A sum of squares for a Heisenberg magnet on the complete graph of five sites

Site i has spin sᵢ and spin vector Sᵢ (ħ = 1). Enclose the lowest eigenvalue E₀ of
  H = 3S₁·S₂ + 3S₁·S₃ + S₁·S₄ + S₁·S₅ + S₂·S₃ + 3S₂·S₄ + S₂·S₅ + S₃·S₄ + 3S₃·S₅ + 3S₄·S₅, with all spins 1/2

Bounds are rounded outwards (lower ones down, upper ones up). Percentages come from the rounded numbers as printed.

The aim is to write the energy as a constant plus squares A†A, whose means cannot be negative. Write [i j] for 4Sᵢ·Sⱼ. For spins ½, [i j]² = 3 − 2[i j] and [i j][j k] + [j k][i j] = 2[i k]. H is unchanged by the site permutations (1 2 4 5 3) and (1 2)(3 4). Average the ground state over the group that these generate, and write ≃ between operators that then have equal means. Let K = 4H ≃ 15[1 2] + 5[1 4], and take
  A₁ = 7 + 3[1 3] − 4[1 4] − [2 4] − 3[3 4] + [3 5]
    A₁² = 157 + 48[1 3] − 106[1 4] − 16[2 4] − 84[3 4] + 12[3 5] − 6[1 3][2 4] + 6[1 5] + 8[1 2] − 8[1 4][3 5] + 6[2 3] − 2[2 4][3 5] − 6[4 5] ≃ 157 + 46[1 2] − 178[1 4] − 8[1 3][2 4] − 8[1 2][3 4]
  A₂ = 18 − [1 2] + 2[1 4] + 3[2 4] + 6[3 4] + 5[3 5] + 6[4 5]
    A₂² = 657 − 26[1 2] + 58[1 4] + 86[2 4] + 204[3 4] + 202[3 5] + 204[4 5] − 12[1 2][3 4] − 10[1 2][3 5] − 12[1 2][4 5] + 24[1 3] + 20[1 4][3 5] + 24[1 5] + 36[2 3] + 30[2 4][3 5] + 36[2 5] ≃ 657 + 490[1 2] + 358[1 4] + 8[1 2][3 4] + 8[1 3][2 4]
Let W = A₁² + A₂², and compare it with the energy term by term:
operator | coefficient in W | in 36K
[1 2] | 46 + 490 = 536 | 540
[1 4] | −178 + 358 = 180 | 180
[1 3][2 4] | −8 + 8 = 0 | 0
[1 2][3 4] | −8 + 8 = 0 | 0
1 | 157 + 657 = 814 | 0
So 36K ≃ W − 814 + 4[1 2]. As ⟨W⟩ ≥ 0 and each bracket is −3 or 1, 4E₀ ≥ (−814 − 12)/36 = −413/18 ≥ −22.9445.

For an upper bound, take 3a + 2b − c, where a = (1,2)(3,5), b = (1,2)(4,5), c = (1,5)(3,4) are products of singlets (↑↓ − ↓↑)/√2, with the free spin up. Between two of them, Sᵢ·Sⱼ is −3/4 or 3/4 times the overlap if their bonds link i to j in an odd or even number of steps, and otherwise 0. So
  ⟨a|H|a⟩ = (3/4)(−3 − 3) = −9/2
  ⟨a|b⟩ = 1/2, ⟨a|H|b⟩ = (3/8)(−3 + 1 − 3 − 3) = −3
  ⟨a|c⟩ = 1/4, ⟨a|H|c⟩ = (3/16)(−3 + 3 − 1 − 1 − 1 + 3 + 1 − 1 − 3 + 3) = 0
  ⟨b|H|b⟩ = (3/4)(−3 − 3) = −9/2
  ⟨b|c⟩ = −1/4, ⟨b|H|c⟩ = (−3/16)(−3 − 3 + 1 − 1 + 1 − 3 + 1 − 1 + 3 − 3) = 3/2
  ⟨c|H|c⟩ = (3/4)(−1 − 1) = −3/2
and ⟨H⟩ = [9·(−9/2) + 12·(−3) + 4·(−9/2) − 4·(3/2) − 3/2]/[9 + 12·(1/2) − 6·(1/4) + 4 − 4·(−1/4) + 1] = −68/13 ≤ −5.2307.

Hence −5.7362 ≤ E₀ ≤ −5.2307, a gap of 9.7% of the trial energy's depth below the spectrum's mean (at 0). Numerically (uncertified) E₀ ≈ −5.2361, so the lower bound has 99% of the slack.